Order of two Bloch levels at k = (0, 1, 0) in a base-centred orthorhombic lattice with space group Cmmm

A particle in the infinite continuum has H = −∇² + V, with

V = −2 C₁ + 2 C₂
C₁ = cos x cos y
C₂ = cos x cos y cos z

The coordinates are the phases bᵢ·r of the conventional cell's reciprocal basis, so ∇² = ∂x² + 0.75∂y² + 1.25∂z², with energies in units of ħ²b₁²/2m. Reciprocal vectors G = (h, j, l) have integer entries with h + j even, and |G|² = h² + 0.75j² + 1.25l².

At Bloch vector k = (0, 1, 0), sector A is even under (x, y, z) → (−x, y, z) and (x, y, −z), and odd under (−x, −y, −z). Sector B is even under (−x, y, z), (x, −y, z) and (−x, −y, −z). Bound their lowest levels, E_A and E_B, and Δ = E_B − E_A.

Bounds are rounded outwards (lower ones down, upper ones up). Percentages, and bounds on Δ for this V, come from the printed numbers.

Term by term, V ≥ v = −(2×1 + 2×1) = −4.

Sector A has symmetrized waves of kinetic energy 0.75, 2, 4, …, of which ten are needed.

function | kinetic energy t | mean square
f₁ = sin y | 0.75 | 1/2
f₂ = sin y cos z | 2 | 1/4
f₃ = cos x sin 2y | 4 | 1/4
f₄ = cos 2x sin y | 4.75 | 1/4
f₅ = cos x sin 2y cos z | 5.25 | 1/8
f₆ = cos 2x sin y cos z | 6 | 1/8
f₇ = sin 3y | 6.75 | 1/2
f₈ = sin 3y cos z | 8 | 1/4
f₉ = cos 2x sin 3y | 10.75 | 1/4
f₁₀ = cos 2x sin 3y cos z | 12 | 1/8

C₁f₁ = (1/2) f₃
C₂f₁ = (1/2) f₅
Vf₁ = −f₃ + f₅
C₁f₃ = (1/4) f₁ + (1/4) f₄ + (1/4) f₇ + (1/4) f₉
C₂f₃ = (1/4) f₂ + (1/4) f₆ + (1/4) f₈ + (1/4) f₁₀
Vf₃ = −0.5 f₁ + 0.5 f₂ − 0.5 f₄ + 0.5 f₆ − 0.5 f₇ + 0.5 f₈ − 0.5 f₉ + 0.5 f₁₀

So f₁ has energy θ = 0.75, and squared couplings (after normalization) w₃ = 1²/2 = 0.5 and w₅ = 1²/4 = 0.25. Orthogonal to f₁ and f₃, H ≥ t + v ≥ 2 − 4 = −2. So E = −2.05 is a lower bound if the Schur complement of H − E on f₁ and f₃ is nonnegative. Each other function lowers that by at most the product of its couplings over t + v − E, which leaves 1/2 × [[a, b], [b, c]], with
a = 2.8 − 0.25/3.3 ≥ 2.724
c = 3.025 − 0.125/0.05 − 0.125/2.8 − 0.0625/4.05 − 0.25/4.8 − 0.125/6.05 − 0.125/8.8 − 0.0625/10.05 ≥ 0.371
b = −0.5
As a > 0 and ac ≥ b², E_A ≥ −2.05. From above, f₁ + u f₃ has energy (0.75 − u + 2 u²)/(1 + 0.5 u²), and u = 0.29 gives E_A ≤ 0.61.

Sector B starts at t = 0.75, 1, 2, …, of which eight are needed.

function | t | mean square
g₁ = cos y | 0.75 | 1/2
g₂ = cos x | 1 | 1/2
g₃ = cos y cos z | 2 | 1/4
g₄ = cos x cos z | 2.25 | 1/4
g₅ = cos x cos 2y | 4 | 1/4
g₆ = cos 2x cos y | 4.75 | 1/4
g₇ = cos x cos 2y cos z | 5.25 | 1/8
g₈ = cos 2x cos y cos z | 6 | 1/8

C₁g₁ = (1/2) g₂ + (1/2) g₅
C₂g₁ = (1/2) g₄ + (1/2) g₇
Vg₁ = −g₂ + g₄ − g₅ + g₇
C₁g₂ = (1/2) g₁ + (1/2) g₆
C₂g₂ = (1/2) g₃ + (1/2) g₈
Vg₂ = −g₁ + g₃ − g₆ + g₈

Here θ = 0.75, and w₂ = 1² = 1, w₄ = 1²/2 = 0.5, w₅ = 1²/2 = 0.5 and w₇ = 1²/4 = 0.25. Keeping g₁ and g₂, with E = −2.22 below 2 − 4:
a = 2.97 − 0.5/0.47 − 0.5/2.22 − 0.25/3.47 ≥ 1.608
c = 3.22 − 0.5/0.22 − 0.5/2.97 − 0.25/4.22 ≥ 0.719
b = −1
As a > 0 and ac ≥ b², E_B ≥ −2.22. From above, g₁ + u g₂ has energy (0.75 − 2 u + u²)/(1 + u²), and u = 0.88 gives E_B ≤ −0.13.

So far −2.83 ≤ Δ ≤ 1.92, which leaves the order open. Now let P project on a sector's n functions of least kinetic energy, listed above or not. Ritz's upper bound ignores the rest. Schur's lower bound keeps the couplings to them, but lowers V to −4 among them. Aronszajn's lowers W = V + 4 ≥ 0 to WP(PWP)⁻¹PW, and also bounds the second level, which Temple's inequality needs.

sector | n | Ritz (upper) | Schur | Aronszajn | Temple | (upper − best lower)/splitting | time
A | 1 | 0.75 | −2.01 | −2.01 | no bound | 219% | 4 ms
A | 3 | 0.60 | 0.18 | 0.24 | −1.72 | 29% | 4 ms
A | 7 | 0.520 | 0.470 | 0.479 | 0.396 | 3.3% | 4 ms
A | 16 | 0.4995 | 0.4983 | 0.4984 | 0.4911 | 0.087% | 5 ms
A | 36 | 0.4986652 | 0.4986608 | 0.4986610 | 0.4985956 | 0.00033% | 7 ms
B | 1 | 0.75 | −3.29 | −3.02 | no bound | 300% | 5 ms
B | 3 | −0.23 | −2.31 | −1.89 | no bound | 132% | 4 ms
B | 7 | −0.67 | −0.86 | −0.82 | −0.97 | 12% | 5 ms
B | 16 | −0.7545 | −0.7613 | −0.7608 | −0.7832 | 0.50% | 5 ms
B | 36 | −0.759536 | −0.759567 | −0.759566 | −0.759817 | 0.0024% | 7 ms
B | 81 | −0.75956261 | −0.75956264 | −0.75956264 | −0.75956284 | 2.4×10⁻⁶% | 16 ms

Hence −1.25822784 ≤ Δ ≤ −1.25822361, and B is lower. Among all the levels at this k (uncertified), E_A is band 2 and E_B is band 1.

First-order perturbation theory gives Δ = 0, missing the splitting. Second order gives 0.75 − 0.5/3.25 − 0.25/4.5 ≈ 0.5406 for A, which is provably too high, by about 3.3% of |Δ|. For B it gives 0.75 − 1/0.25 − 0.5/1.5 − 0.5/3.25 − 0.25/4.5 ≈ −3.7927, which is provably too low, by about 241% of |Δ|.

With λV in place of V, the two unrounded second-order sums predict Δ ≈ −4.333 λ².

λ | predicted | certified Δ
−1 | −4.33 | [−1.26, −1.25]
0.25 | −0.271 | [−0.180, −0.179]
0.5 | −1.08 | [−0.497, −0.496]
1 | −4.33 | [−1.26, −1.25]
2 | −17.3 | [−2.62, −2.61]
4 | −69.3 | [−4.23, −4.22]